Four quantum particles joined as a tree with two leaves: bounds from springs

Four distinguishable particles of mass 1, except that number 4 has mass 4, move in the two-dimensional continuum at zero total momentum. They are bonded along 12, 14, 23, and H = Σpᵢ²/2mᵢ + Σ_bonds v(r), with ħ = 1. Bound the ground-state energy E for v = −1/r and v = r⁶.

Bounds are rounded outwards (lower ones down, upper ones up), and the constants in their formulas in the safe direction. Percentages come from the printed numbers.

If the kinetic energy is at least Σap², with each p conjugate to its bond, then E is at least the sum of the lowest levels e(a) of ap² + v. The naive split divides each particle's 1/2m equally among its bonds. Any springs kr²/2 on the bonds give a split that wastes nothing: if their ground state has ⟨r²⟩ = D on a bond, then a = kD²/2 and p = Σₗ⟨rₗ·r⟩pₗ/⟨r²⟩ (optimized Hall–Post). In the tables D, a and e are rounded down in turn, and sums count each bond of a row. For k = 1 the normal modes' z = ω² solve 4z³ − 21z² + 28z − 7 = 0, and are 0.324, 1.65, 3.28, so Σω = ΣD ≈ 3.66.
bonds | naive a | D | a
12 | 1/4 + 1/4 = 1/2 | 1.28381 | 0.82408
14 | 1/4 + 1/8 = 3/8 | 1.02260 | 0.52285
23 | 1/4 + 1/2 = 3/4 | 1.35710 | 0.92086

For v = −1/r, scaling gives e(a) = −1/a. The best springs obey k ∝ 1/D^(3/2), solved by iteration (0.03 s) and rounded.
bond | naive e | e at k = 1 | tuned k | D | a | e
12 | −2.0000 | −1.2135 | 0.38 | 2.0261 | 0.7799 | −1.2823
14 | −2.6667 | −1.9126 | 1 | 1.0636 | 0.5656 | −1.7681
23 | −1.3334 | −1.0860 | 0.25 | 2.6759 | 0.8950 | −1.1174
Summing over bonds gives E ≥ −6.0001 (naive), −4.2121 (k = 1) and −4.1678 (tuned k). Parabolas α + 0.693 kr²/2 that touch v lie above it, so envelope theory gives Σα + Σω ≤ −3.1250 + 2.5026 × √0.693, and E ≤ −1.0416. A Gaussian with variances sD has ⟨H⟩ ≤ 0.62564/s − 2.8619/√s, so E ≤ −3.2728 at s = 0.191. Write it as exp(−ρ²/4s). Any function of this hyperradius ρ sees at most −0.41710∇² − 6.0892/ρ in 6 dimensions, the operator that reproduces those terms, so E ≤ −3.5558. On a tree, a product of two-body ground states has no cross terms, so E ≤ 2 e(1) + e(5/8) ≤ −3.6000. A sum of 50 Gaussians reaches −4.0297 (4.2 s).
Thus −4.1678 ≤ E ≤ −4.0297. Relative to the best upper bound, the three splits fall short by 49%, 4.5% and 3.4%, and the envelope misses by 74%. Tuning the springs closes 24% of the gap left at k = 1.

For v = r⁶, scaling gives e(a) ≥ 2.60938 a^(3/4). The best springs obey k ∝ D², solved by iteration (0.03 s) and rounded.
bond | naive e | e at k = 1 | tuned k | D | a | e
12 | 1.5515 | 2.2569 | 0.95 | 1.32661 | 0.83594 | 2.2812
14 | 1.2504 | 1.6044 | 0.74 | 1.17421 | 0.51014 | 1.5750
23 | 2.1029 | 2.4529 | 1 | 1.35961 | 0.92426 | 2.4597
Summing over bonds gives E ≥ 4.9048 (naive), 6.3142 (k = 1) and 6.3159 (tuned k). Parabolas α + 3.33 kr²/2 that touch v lie below it, so envelope theory gives Σα + Σω ≥ −2.1191 + 3.4888 × √3.33, and E ≥ 4.2473. A Gaussian with variances sD has ⟨H⟩ ≤ 0.87221/s + 310.42 s³, so E ≤ 6.6478 at s = 0.175. Functions of its hyperradius see at most −0.58148∇² + 0.64671 ρ⁶ in 6 dimensions, so E ≤ 6.4623. On a tree, a product of two-body ground states has no cross terms, so E ≤ 2 e(1) + e(5/8) ≤ 7.0530, as e(1) ≤ 2.60939. A sum of 50 Gaussians reaches 6.3444 (1.1 s).
Thus 6.3159 ≤ E ≤ 6.3444. Relative to the best upper bound, the three splits fall short by 23%, 0.48% and 0.45%, and the envelope misses by 33%. Tuning the springs closes 6% of the gap left at k = 1.